Energy bounds for the spin-½ Heisenberg chain with bonds from the substitution A → AB, B → BAA

An infinite chain has spins Sₙ of length ½ (ħ = 1). A bond of type A adds −2 Sₙ·Sₙ₊₁ to H, and one of type B adds Sₙ·Sₙ₊₁. The letters are those of the infinite word that A → AB, B → BAA generates. Bound the ground-state energy per site, e.

Bounds are rounded outwards (lower ones down, upper ones up). Gaps come from the printed bounds.

The word begins ABBAABAAABABBAAABABABBAA. The letter counts transform by [[1, 2], [1, 1]], with leading eigenvalue 1 + √2, so A and B have frequencies 2 − √2 and −1 + √2. Counting longer words in the substituted ones gives theirs likewise. Share each term equally among the windows of three spins that hold it. H is the sum of the windows' operators, so e is at least the mean of their lowest levels.

bonds | frequency | operator | lowest level
AA | (2 − √2)/2 | −S₁·S₂ − S₂·S₃ | −0.5
AB | (2 − √2)/2 | −S₁·S₂ + 0.5 S₂·S₃ | (1 − 2√7)/8 ≈ −0.5364
BA | (2 − √2)/2 | 0.5 S₁·S₂ − S₂·S₃ | (1 − 2√7)/8 ≈ −0.5364
BB | (−4 + 3√2)/2 | 0.5 S₁·S₂ + 0.5 S₂·S₃ | −0.5

So e ≥ −0.5214.

On four spins equal shares give −0.5115. Shares may depend on the word, if they still add up along the chain. These optimized and rounded ones do better:

bonds | frequency | operator | lowest level
AAA | (−4 + 3√2)/2 | −0.3 S₁·S₂ − 1.4 S₂·S₃ − 0.3 S₃·S₄ | −0.5
AAB | 3 − 2√2 | −0.3 S₁·S₂ − 0.8 S₂·S₃ + 0.1 S₃·S₄ | −0.3219
ABA | 3 − 2√2 | −0.9 S₁·S₂ + 0.8 S₂·S₃ − 0.9 S₃·S₄ | (5 − 2√133)/20 ≈ −0.9033
ABB | (−4 + 3√2)/2 | −0.9 S₁·S₂ + 0.5 S₂·S₃ + 0.4 S₃·S₄ | −0.6374
BAA | 3 − 2√2 | 0.1 S₁·S₂ − 0.8 S₂·S₃ − 0.3 S₃·S₄ | −0.3219
BAB | (−4 + 3√2)/2 | 0.1 S₁·S₂ − 0.2 S₂·S₃ + 0.1 S₃·S₄ | −√3/10 ≈ −0.1732
BBA | (−4 + 3√2)/2 | 0.4 S₁·S₂ + 0.5 S₂·S₃ − 0.9 S₃·S₄ | −0.6374

So e ≥ −0.5018.

On five spins equal shares give −0.4995. These optimized and rounded ones do better:

bonds | frequency | operator | lowest level
AAAB | (−4 + 3√2)/2 | −0.1 S₁·S₂ − 1.54 S₂·S₃ − 0.6 S₃·S₄ + 0.1 S₄·S₅ | −0.6052
AABA | (−4 + 3√2)/2 | −0.1 S₁·S₂ − 0.44 S₂·S₃ + 0.16 S₃·S₄ − 0.12 S₄·S₅ | −0.2466
AABB | (10 − 7√2)/2 | −0.1 S₁·S₂ − 0.38 S₂·S₃ + 0.08 S₃·S₄ + 0.04 S₄·S₅ | −0.1709
ABAA | (10 − 7√2)/2 | −0.96 S₁·S₂ + 0.74 S₂·S₃ − 1.78 S₃·S₄ − 0.36 S₄·S₅ | −1.1502
ABAB | (−4 + 3√2)/2 | −0.96 S₁·S₂ + 0.72 S₂·S₃ − 0.78 S₃·S₄ + 0.14 S₄·S₅ | −0.8827
ABBA | (−4 + 3√2)/2 | −1.02 S₁·S₂ + 0.78 S₂·S₃ + 0.88 S₃·S₄ − 1.7 S₄·S₅ | −1.3982
BAAA | (−4 + 3√2)/2 | 0 | 0
BAAB | (10 − 7√2)/2 | −0.24 S₃·S₄ + 0.1 S₄·S₅ | (7 − 2√229)/200 ≈ −0.1163
BABA | (10 − 7√2)/2 | 0.02 S₁·S₂ − 0.14 S₂·S₃ + 0.12 S₃·S₄ − 0.12 S₄·S₅ | −0.1388
BABB | −7 + 5√2 | 0.02 S₁·S₂ − 0.08 S₂·S₃ + 0.04 S₃·S₄ + 0.04 S₄·S₅ | −0.0683
BBAA | (−4 + 3√2)/2 | 0.04 S₁·S₂ + 0.08 S₂·S₃ − 0.2 S₃·S₄ − 0.36 S₄·S₅ | −0.1923

So e ≥ −0.4875.

From above, cut the chain into blocks in symmetrized ground states, so that cut bonds average to zero. For example, open blocks have ground energies −0.500 for A, −0.750 for B, −1.500 for AAA, −1.545 for AAB, −1.541 for ABA, −1.432 for ABB and −1.732 for BAB. Optimized cuts give e ≤ −0.315 for blocks of up to 2 spins, −0.390 for 4, −0.422 for 6, −0.434 for 8, −0.444 for 10, −0.449 for 12 and −0.453 for 14. With up to six, the main blocks are AABAA (30% of the spins), BABAB (18%) and BAB (17%). After 8 substitutions A and B become blocks of 985 and 1393 spins that tile the chain with the frequencies of A and B. On them, matrix-product states of bond dimension 16 have energies of at most −465.96 and −659.44, so the mean energy over the mean length gives e ≤ −0.4732.

In the optimized lower bounds below, each window may pass to the next any operator on their common spins, which can beat the shares printed above. A gap is the distance to −0.4732, as a fraction of |e| ≈ 0.4732.

spins | words | equal shares | gap | optimized | gap | time
3 | 4 | −0.5214 | 10% | −0.5214 | 10% | 0.1 s
4 | 7 | −0.5115 | 8.1% | −0.498 | 5.2% | 0.3 s
5 | 11 | −0.4995 | 5.6% | −0.486 | 2.7% | 0.9 s
6 | 15 | −0.496 | 4.8% | −0.4811 | 1.7% | 2 s
7 | 18 | −0.492 | 4.0% | −0.4772 | 0.85% | 4 s
8 | 22 | −0.490 | 3.6% | −0.4764 | 0.68% | 27 s

Hence −0.4764 ≤ e ≤ −0.4732. The lower bound comes from the optimized windows of eight spins in this table, by a separate certificate that is not printed.